Stacking of close-packed layers, with V₂, V₃, V₄ and V₆

An infinite stack of close-packed layers has each layer in position A, B or C, unlike the one below. Let δₖ be 1 if layers i − k and i have the same position, and 0 otherwise. The energy is the sum over i of w = V₂δ₂ + V₃δ₃ + V₄δ₄ + V₆δ₆. Bound the least energy per layer, E₀, over all sequences, for (V₂, V₃, V₄, V₆) = (−6, −6, −1, 3), (2, 2, −3, 1) and (4, 2, −1, −3).

Call a layer h if its two neighbours have the same position, and c otherwise. Then δ₂ = 1 after h, δ₃ = 1 after cc, δ₄ = 1 after chc, hch or hhh and δ₆ = 1 after ccccc, cchcc, chcch, chchh, chhhc, hcchc, hchch, hchhh, hhchc, hhhch or hhhhh. A sequence is a walk v → v′ on 16 states, the last four symbols, and w(x) is the cost of appending x. For any function u, u(v′) − u(v) telescopes, so E₀ ≥ min [w + u(v′) − u(v)] over all steps. Any cycle's mean cost is an upper bound, and the best u reaches the minimum mean cycle.

For (−6, −6, −1, 3), no step is cheaper than appending h to cchc, so E₀ ≥ −6 − 1 = −7.

v | w(c) | w(h)
cccc | −3 | −6
ccch | −1 | −6
cchc | −3 | −7
cchh | 0 | −7
chcc | −6 | −3
chch | −1 | −3
chhc | −6 | −7
chhh | 3 | −7
hccc | −6 | −6
hcch | 2 | −6
hchc | −6 | −4
hchh | 0 | −4
hhcc | −6 | −6
hhch | 2 | −6
hhhc | −6 | −4
hhhh | 0 | −4

Write the state as abde, with c = +1 and h = −1. A linear program finds the best polynomial u of each degree.
Karp's algorithm finds the cycle (cccchhhh) = 24R, which gives E₀ ≤ −11/2. Gaps are relative to the full range of the energy per layer, from the minimum to the maximum mean cycle, 25/6.
Degree 1, 4 coefficients: u = (−a − b)/4 gives E₀ ≥ −13/2, a gap of 24%.
Degree 2, 10 coefficients: u = (3ab + ae + 7bd + 9de − 2a − 2b − 12e)/8 gives E₀ ≥ −11/2. Then no excess Δ = w + u(v′) − u(v) + 11/2 is negative:

v | u | Δ(c) | Δ(h)
cccc | 1/2 | 5/2 | 0
ccch | 1 | 0 | 0
cchc | −7/2 | 9/2 | 1
cchh | 3/2 | 2 | 0
chcc | −3/2 | 1 | 5
chch | −1 | 3/2 | 5
chhc | −2 | 1 | 1
chhh | 3 | 9/2 | 0
hccc | 0 | 0 | 1/2
hcch | 1 | 3 | 0
hchc | −4 | 2 | 9/2
hchh | 3/2 | 2 | 3
hhcc | −1/2 | 0 | 1
hhch | 1/2 | 3 | 1/2
hhhc | −1 | 0 | 3
hhhh | 9/2 | 0 | 3/2

Δ vanishes along hhhh → hhhc → hhcc → hccc → cccc → ccch → cchh → chhh → hhhh, which repeats (cccchhhh), the polytype 24R with layers ABCABCBCBCABCACACABCABAB, so E₀ = (4V₂ + 3V₃ + 2V₄)/8 = −11/2. No other cycle ties. A cheapest fault, …(cccchhhh) ccchhhh (cccchhhh)…, pays 1/2 on hccc → ccch. Now vary V₃ alone. As E₀ is concave, certificates at the crossings and limits (not shown) prove the whole table.

a ground state | E₀ | range
(c) = 3C | 3 + V₃ | V₃ ≤ −10
(cccchhhh) = 24R | (3V₃ − 26)/8 | −10 ≤ V₃ ≤ −26/5
(cchhhh) = 18R | (V₃ − 26)/6 | −26/5 ≤ V₃ ≤ 0
(chh) = 9R | −13/3 | V₃ ≥ 0

For (2, 2, −3, 1), no step is cheaper than appending c to ccch, so E₀ ≥ −3.

v | w(c) | w(h)
cccc | 3 | 2
ccch | −3 | 2
cchc | 3 | −1
cchh | 0 | −1
chcc | 2 | 3
chch | −3 | 3
chhc | 2 | −1
chhh | 1 | −1
hccc | 2 | 2
hcch | −2 | 2
hchc | 2 | 0
hchh | 0 | 0
hhcc | 2 | 2
hhch | −2 | 2
hhhc | 2 | 0
hhhh | 0 | 0

Degree 1, 4 coefficients: u = (−2a − 2b − 3d)/4 gives E₀ ≥ −3/2. Then no excess Δ = w + u(v′) − u(v) + 3/2 is negative:

v | u | Δ(c) | Δ(h)
cccc | −7/4 | 9/2 | 7/2
ccch | −7/4 | 0 | 5
cchc | −1/4 | 4 | 0
cchh | −1/4 | 5/2 | 3/2
chcc | −3/4 | 7/2 | 9/2
chch | −3/4 | 0 | 6
chhc | 3/4 | 3 | 0
chhh | 3/4 | 7/2 | 3/2
hccc | −3/4 | 5/2 | 5/2
hcch | −3/4 | 0 | 4
hchc | 3/4 | 2 | 0
hchh | 3/4 | 3/2 | 3/2
hhcc | 1/4 | 5/2 | 5/2
hhch | 1/4 | 0 | 4
hhhc | 7/4 | 2 | 0
hhhh | 7/4 | 3/2 | 3/2

Δ vanishes along chch → hchc → chch, which repeats (ch), the polytype 4H with layers ABCB, so E₀ = (V₂ + 2V₄ + V₆)/2 = −3/2. No other cycle ties. A cheapest fault, …(ch) cchch (ch)…, pays 2 on hchc → chcc and 9/2 on chcc → hcch, or 13/2 in all. Now vary V₄ alone.

a ground state | E₀ | range
(ch) = 4H | (3 + 2V₄)/2 | V₄ ≤ −1/3
(ccchch) = 18R | (8 + 3V₄)/6 | −1/3 ≤ V₄ ≤ 0
(chh) = 9R | (4 + V₄)/3 | 0 ≤ V₄ ≤ 1/2
(cchh) = 12R | 3/2 | V₄ ≥ 1/2

For (4, 2, −1, −3), no step is cheaper than appending c to hcch, so E₀ ≥ −1 − 3 = −4.

v | w(c) | w(h)
cccc | −1 | 4
ccch | −1 | 4
cchc | −1 | 3
cchh | 0 | 3
chcc | 2 | 1
chch | −1 | 1
chhc | 2 | 3
chhh | −3 | 3
hccc | 2 | 4
hcch | −4 | 4
hchc | 2 | 0
hchh | 0 | 0
hhcc | 2 | 4
hhch | −4 | 4
hhhc | 2 | 0
hhhh | 0 | 0

Karp's algorithm finds the cycle (cch) = 6H, which gives E₀ ≤ −4/3. Gaps are relative to the full range, 4.
Degree 1, 4 coefficients: u = (2a + 2b + 2d + 5e)/4 gives E₀ ≥ −3/2, a gap of 4.2%.
Degree 2, 10 coefficients: u = (5a + 7b + 7d + 9e + ab)/6 gives E₀ ≥ −4/3. Then no excess Δ = w + u(v′) − u(v) + 4/3 is negative:

v | u | Δ(c) | Δ(h)
cccc | 29/6 | 1/3 | 7/3
ccch | 11/6 | 1 | 3
cchc | 5/2 | 0 | 1
cchh | −1/2 | 5/3 | 5/3
chcc | 13/6 | 4 | 0
chch | −5/6 | 5/3 | 2/3
chhc | −1/6 | 13/3 | 7/3
chhh | −19/6 | 0 | 3
hccc | 17/6 | 16/3 | 13/3
hcch | −1/6 | 0 | 5
hchc | 1/2 | 5 | 0
hchh | −5/2 | 11/3 | 2/3
hhcc | 5/6 | 16/3 | 13/3
hhch | −13/6 | 0 | 5
hhhc | −3/2 | 17/3 | 2/3
hhhh | −9/2 | 13/3 | 4/3

Δ vanishes along hcch → cchc → chcc → hcch, which repeats (cch), the polytype 6H with layers ABCACB, so E₀ = (V₂ + V₃ + V₄ + 3V₆)/3 = −4/3. No other cycle ties. A cheapest fault, …(cch) chcch (cch)…, pays 1 on cchc → chch, 5/3 on chch → hchc and 5 on hchc → chcc, or 23/3 in all. Now vary V₄ alone.

a ground state | E₀ | range
(ch) = 4H | (1 + 2V₄)/2 | V₄ ≤ −5/2
(chchhh) = 6H | (2V₄ − 1)/3 | −5/2 ≤ V₄ ≤ −2
(cch) = 6H | (V₄ − 3)/3 | −2 ≤ V₄ ≤ 0
(c) = 3C | −1 | V₄ ≥ 0